The magnetization curve of the spin-3/2 Heisenberg chain with single-ion anisotropy

Each site n ∈ ℤ has a spin Sₙ of length 3/2 (ħ = 1), and

H = H₀ − h Sᶻ_total, with H₀ = Σₙ [Sₙ·Sₙ₊₁ + 0.5 (Sᶻₙ)²].

Bound M, the ground state's Sᶻ per site, for h ≥ 0.

Bounds on energies, M and h are rounded outwards (lower ones down, upper ones up). Widths come from the printed bounds.

Let e(h) be the ground-state energy per site. At h = 4.2, the translates of

K = 0.3 S₁·S₂ + 0.4 S₂·S₃ + 0.3 S₃·S₄ − 0.1 (Sᶻ₁)² + 0.35 (Sᶻ₂)² + 0.35 (Sᶻ₃)² − 0.1 (Sᶻ₄)² − 0.4 Sᶻ₁ − 1.7 Sᶻ₂ − 1.7 Sᶻ₃ − 0.4 Sᶻ₄

add up to H. The lowest sectors of K begin at −3.999 for total Sᶻ = 1 (40 states), −4.087 for 2 (31), −4.1353 for 3 (20) and −4.099 for 4 (10). So e(4.2) ≥ −4.136.

Below, L ≤ e comes in the same way from clusters of up to six spins, with optimized weights. These are separate certificates, which are not printed, and L(4.2) = −4.073 improves on the bound from K. A matrix-product state with ⟨H₀⟩ ≤ ε and magnetization m (both rounded safely) gives e ≤ U = ε − hm, rounded up. Reversing all spins shows that M ≥ 0 for h > 0. A ground state at h is a trial state at h′, so (h′ − h)M ≤ U(h) − L(h′), and the best h′ on each side gives the last column. A cluster certificate proves M = 1.5 for h > 7.001.

h | ε | m | U | L | proved M
0 | −2.3691 | 0 | −2.3691 | −2.425 | within ±0.15
0.6 | −2.3364 | 0.1086 | −2.4015 | −2.454 | 0 to 0.25
1.2 | −2.2362 | 0.2197 | −2.4998 | −2.551 | 0.07 to 0.37
1.8 | −2.0653 | 0.3336 | −2.6657 | −2.718 | 0.19 to 0.48
2.4 | −1.8211 | 0.4498 | −2.9006 | −2.949 | 0.30 to 0.59
3 | −1.5027 | 0.5677 | −3.2058 | −3.251 | 0.42 to 0.71
3.6 | −1.1081 | 0.6873 | −3.5823 | −3.628 | 0.55 to 0.82
4.2 | −0.6353 | 0.8085 | −4.031 | −4.073 | 0.67 to 0.93
4.8 | −0.0802 | 0.9318 | −4.5528 | −4.588 | 0.79 to 1.05
5.4 | 0.5595 | 1.0572 | −5.1493 | −5.181 | 0.93 to 1.18
6 | 1.2802 | 1.1837 | −5.822 | −5.853 | 1.06 to 1.29
6.6 | 2.1363 | 1.3194 | −6.5717 | −6.592 | 1.19 to 1.43
7.2 | 3.375 | 1.5 | −7.425 | −7.425 | 1.5

The trial magnetization rises at every step of this grid until it saturates.

At h = 3.6, the rows 3 and 4.2 give (−3.251 + 3.5823)/0.6 ≤ M ≤ (−3.5823 + 4.073)/0.6. That interval depends on the cluster as follows. The row S₁…S₄ beats the −4.136 of K on the same cluster, because K has simple weights in place of the optimal ones.

cluster | L(3) | L(4.2) | M(3.6) | width, as a part of saturation | time
S₁S₂ | −3.838 | −4.438 | 0 to 1.43 | 95% | 0.04 s
S₁S₂S₃ | −3.394 | −4.217 | 0.31 to 1.06 | 50% | 0.06 s
S₁…S₄ | −3.31 | −4.124 | 0.45 to 0.91 | 31% | 0.1 s
S₁…S₅ | −3.271 | −4.086 | 0.51 to 0.84 | 22% | 0.8 s
up to 6 spins | −3.251 | −4.073 | 0.55 to 0.82 | 18% | 3 s

The rounded table can't prove an exactly flat plateau, but it limits how wide one can be. A state of magnetization M has ⟨H₀⟩ ≥ L + hM for every row of the first table. To be a ground state it must lie at or below every trial energy, which is possible only between the fields listed here for chosen values of M.

M | ⟨H₀⟩ ≥ | lowest h | highest h
0 | −2.425 | 0 | (−2.3364 + 2.425)/0.1086 ≤ 0.82
1/2 | −1.749 | (−1.749 + 2.0653)/(0.5 − 0.3336) ≥ 1.90 | (−1.1081 + 1.749)/(0.6873 − 0.5) ≤ 3.43
1 | 0.219 | (0.219 + 0.6353)/(1 − 0.8085) ≥ 4.46 | (1.2802 − 0.219)/(1.1837 − 1) ≤ 5.78